A two-dimensional donor in a disc with a magnetic field: local-energy bounds

In effective atomic units, H = ½(−i∇ + A)² − 1/r acts in the 2D continuum region r < 1, with ψ = 0 at r = 1. The vector potential A_φ = 4r describes a uniform field B = 8. States go as e^(imφ). Bound E, the second level with m = −1, from both sides. Levels are counted within that sector.

Bounds, including intermediate ones, are rounded outwards (lower ones down, upper ones up). Gaps and shortfalls come from the printed numbers.

Here ½(m/r + A_φ)² = 0.5/r² − 4 + 8r². The terms −4 + 8r² are at least −4. Removing the wall at r = 1 lowers every level, to the Coulomb level n = 1 + 3/2 = 5/2, so E ≥ −1²/(2·2.5²) − 4 = −4.080. A share 0.095 of the kinetic energy holds −1/r above its level n = 3/2, −(2/9)/0.095. The other 0.905 sees the empty cavity, whose second level exceeds 24.6, so E ≥ 0.905·24.6 − (2/9)/0.095 − 4 ≥ 15.92. The tangent 1/r ≤ (7/32)/r² + 8/7 turns the empty cavity's Bessel order 1 into 3/4. That function's second positive zero exceeds 6.652, so E ≥ 6.652²/2 − 8/7 − 4 ≥ 16.98.

Put r = x and write the radial function as r f(x). On 0 < x < 1,
  Hf = [−x f″ − 3f′ − (2 + 8x − 16x³)f]/(2x).
The boundary condition is f(1) = 0. Any such f with one simple node and a bounded local energy e = Hf/f is the second eigenfunction of H − e, with eigenvalue 0, so E lies between the extremes of e. The node is put at x = 1/2. For e to stay finite, f needs f′(0) = −(2/3)f(0) (the cusp), f″(1) = −3f′(1) and f″(1/2) = −6f′(1/2).

The simplest choice is f = 159 − 106x − 1611x² + 3538x³ − 2676x⁴ + 696x⁵ = (1 − x)(1 − 2x)(159 + 371x − 816x² + 348x³). Then e = (5914 − 6758x + 4188x² + 1576x³ − 6528x⁴ + 2784x⁵)/(159 + 371x − 816x² + 348x³), which is least near x = 0.53 and greatest at x = 0, so 18.7 ≤ E ≤ 5914/159.

Degree 8 allows:
  f = (1 − x)(1 − 2x)(9 + 21x − 4x² − 116x³ + 163x⁴ − 83x⁵ + 14x⁶) = 9 − 6x − 49x² − 62x³ + 503x⁴ − 804x⁵ + 589x⁶ − 208x⁷ + 28x⁸,
  f′ = −6 − 98x − 186x² + 2012x³ − 4020x⁴ + 3534x⁵ − 1456x⁶ + 224x⁷,
  f″ = −98 − 372x + 6036x² − 16080x³ + 17670x⁴ − 8736x⁵ + 1568x⁶,
  2x·Hf = 332x + 1076x² − 11412x³ + 27534x⁴ − 31472x⁵ + 17366x⁶ + 1512x⁷ − 11256x⁸ + 9200x⁹ − 3328x¹⁰ + 448x¹¹,
  e = (166 + 1036x − 2930x² + 2905x³ − 1161x⁴ − 610x⁵ + 1248x⁶ − 664x⁷ + 112x⁸)/(9 + 21x − 4x² − 116x³ + 163x⁴ − 83x⁵ + 14x⁶).
Expand both polynomials in x^j(1 − x)^(8 − j):
j | numerator | denominator | ratio
0 | 166 | 9 | 18.44
1 | 2364 | 93 | 25.42
2 | 8970 | 395 | 22.71
3 | 16377 | 805 | 20.34
4 | 17294 | 888 | 19.48
5 | 10752 | 568 | 18.93
6 | 3956 | 216 | 18.31
7 | 883 | 46 | 19.20
8 | 102 | 4 | 25.50
The denominators are positive, so f has no other zero and e is a weighted mean of the ratios. Rows 6 and 8 prove 18.31 ≤ E ≤ 25.50.

The next level in the sector is Δ ≈ 26.8 higher. Polynomials that share a numerical solution's node, near x = 0.5117, are fitted to flatten e about its energy. Checked exactly, they give:
degree | lower | upper | gap/Δ | seconds
7 | 20.17 | 21.15 | 0.037 | 0.01
9 | 20.635 | 20.677 | 0.0016 | 0.02
11 | 20.65559 | 20.65648 | 3.3e-5 | 0.03
13 | 20.655998 | 20.656055 | 2.1e-6 | 0.04
16 | 20.65602622 | 20.65602673 | 1.9e-8 | 0.06

At E ≈ 20.66 the eigenfunction's series begins 1 − 0.667x − 6.00x² + 2.99x³ + 12.7x⁴ − 5.25x⁵, and f/9 begins 1 − 0.667x − 5.44x² − 6.89x³ + 55.9x⁴ − 89.3x⁵. The printed f of degree 8 has ⟨r⟩ ≈ 0.5337, against 0.5259 for the eigenfunction (both uncertified). Its bounds are 0.27 Δ apart, while its mean energy is only 8.4e-4 Δ below E (from unrounded values). With the node held at 1/2, the fit of degree 16 gives only 19.2 ≤ E ≤ 22.4, a gap of 0.12 Δ. The comparison bounds fall short of the best upper bound by 0.92 Δ (free atom), 0.18 Δ (shared kinetic energy) and 0.14 Δ (inverse-square tangent).

Local-energy bounds on the lowest level at five values of m:
m | lower | upper
1 | 11.650 | 11.651
0 | −0.263 | −0.262
−1 | 3.650 | 3.651
−2 | 6.570 | 6.571
−3 | 10.389 | 10.390
So E lies above the lowest levels of m = 1, 0, −1, −2 and −3.